Band bottom of a base-centred orthorhombic array of quantum dots with space group Cmcm

A particle in the infinite continuum has H = −∇²/(4π²) + V. The cell is spanned by perpendicular vectors of lengths 1, 1.25 and 1.5, with the extra translation (1/2, 1/2, 0). With centres in fractional coordinates, V = −4 in balls of radius 0.23 centred at (0, 0.1, 1/4) and (0, 0.9, 3/4); and V = 0 elsewhere. Bound its least energy E₀.

Bounds are rounded outwards (lower ones down, upper ones up), and each term in a sum's upper bound is rounded up. Percentage widths come from the printed numbers.

The balls fill f = 4×(4π/3)×0.23³/1.875 ≈ 0.108725 of the cell. So ⟨V⟩ ≈ −0.4349, its variance is σ² ≈ 1.550, and −4 ≤ E₀ ≤ −0.43. Wave vectors are listed in the reciprocal basis, so exp(2πi G·r) is periodic for integers G = (h, j, l) with h + j even, and |G|² = h² + 0.64j² + (4/9)l². The ground state is periodic, and every wave but the constant has kinetic energy t = |G|² ≥ 4/9. Temple's bound fails, since 4/9 − 4 doesn't exceed ⟨V⟩. Capping all those t at 4/9 lowers H to 4/9 + V minus 4/9 times the projector on the constant. So E is a lower bound if 4/9 + V − E is positive, with harmonic mean at least 4/9. At E = −3.61 that mean is 1/(0.108725/(4/9 − 0.39) + 0.891275/(4/9 + 3.61)) ≈ 0.451.

The Fourier coefficients are V(G) = V f F S, where F = 3(sin x − x cos x)/x³ at x = 2π|G| × radius, and S is the mean of exp(−2πi G·r) over the centres. Let w sum |V(G)|² over a set of equivalent G, so that by Parseval the w total σ². Among the first shells, it vanishes for (0, 0, 1) and (0, 0, 3). Off the constant, H ≥ t − 4, so by the Schur complement any E below −32/9 with Σ w/(t − 4 − E) ≤ ⟨V⟩ − E is a lower bound. Try E = −3.56, with F and w calculated from unrounded values:

G | count | t | x | F | S | w | w/(t − 0.44) ≤
(1, 1, 0) | 4 | 1.64 | 1.85 | 0.697 | 0.809 | 0.2404 | 0.201
(0, 0, 2) | 2 | 16/9 | 1.93 | 0.675 | −1 | 0.1722 | 0.129
(1, 1, 1) | 8 | 469/225 | 2.09 | 0.627 | −0.588 | 0.2056 | 0.126
(0, 2, 0) | 2 | 2.56 | 2.31 | 0.558 | 0.309 | 0.0112 | 0.006
(0, 2, 1) | 4 | 676/225 | 2.50 | 0.498 | −0.951 | 0.1697 | 0.067
(1, 1, 2) | 8 | 769/225 | 2.67 | 0.446 | −0.809 | 0.1970 | 0.067
(2, 0, 0) | 2 | 4 | 2.89 | 0.379 | 1 | 0.0543 | 0.016

The remaining 0.500, or 32% of σ², has t ≥ 976/225 and adds at most 0.129. The total, 0.741, is under ⟨V⟩ − E ≥ 3.125, so E₀ ≥ −3.56, which beats −3.61.

In real space, cut out a ball of radius 0.395 around each dot, with a free (Neumann) wall, which can only lower the energy. These don't overlap, and H ≥ 0 between them. At E = −1.75 the radial solution sin(qr)/r has q ≈ 9.425, no node, and u′/u ≈ −10.75 at r = 0.23. The outer solution, with decay rate 8.312 and no slope at the wall, has the lower value −10.87 there. Joined, they make a positive u with Hu ≥ Eu, so E₀ ≥ −1.75, which is better than −3.56.

Now keep all waves below t = Λ, and write [g] for a function's matrix in them. Schur's bound subtracts ([V²] − [V]²)/(Λ − 4 − E) from [V]. Capping the kinetic energy at Λ replaces [V] by [1/(Λ + V − E)]⁻¹ − Λ + E, since a positive g is at least [1/g]⁻¹. Either way, E is a lower bound if t plus that matrix has no eigenvalue below E.

waves | Λ | Ritz (upper) | Schur | capped | width/(⟨V⟩ − E₀) | time
1 | 4/9 | −0.43 | −4.00 | −3.61 | 268% | 4 ms
17 | 2.56 | −0.92 | −3.10 | −2.21 | 109% | 7 ms
43 | 5.64 | −1.41 | −2.07 | −1.79 | 32% | 8 ms
157 | 11.4 | −1.606 | −1.697 | −1.681 | 6.3% | 39 ms
399 | 21.9 | −1.619 | −1.651 | −1.647 | 2.4% | 0.2 s
983 | 40.3 | −1.623 | −1.637 | −1.636 | 1.1% | 2.1 s

So −1.636 ≤ E₀ ≤ −1.623. The table's percentages take ⟨V⟩ − E₀ as 1.1881. From 157 waves on, the width falls about as Λ^−1.4. The Ritz state has kinetic energy 1.4, and 74% of its weight in the balls, which fill 11%.

Second-order perturbation theory has Σw/t ≈ 0.147 + 0.097 + 0.099 + 0.004 + 0.056 + 0.058 + 0.014, plus at most 0.116. Its energy, in [−1.03, −0.90], is provably too high.

At other strengths:

V scaled by | ⟨V⟩ | capped, one wave | E₀ from 399 waves
−1 | 0.43 | 0.04 | [0.195, 0.200]
0.25 | −0.11 | −0.64 | [−0.152, −0.150]
1 | −0.43 | −3.61 | [−1.647, −1.619]
4 | −1.74 | −15.61 | [−12.72, −12.52]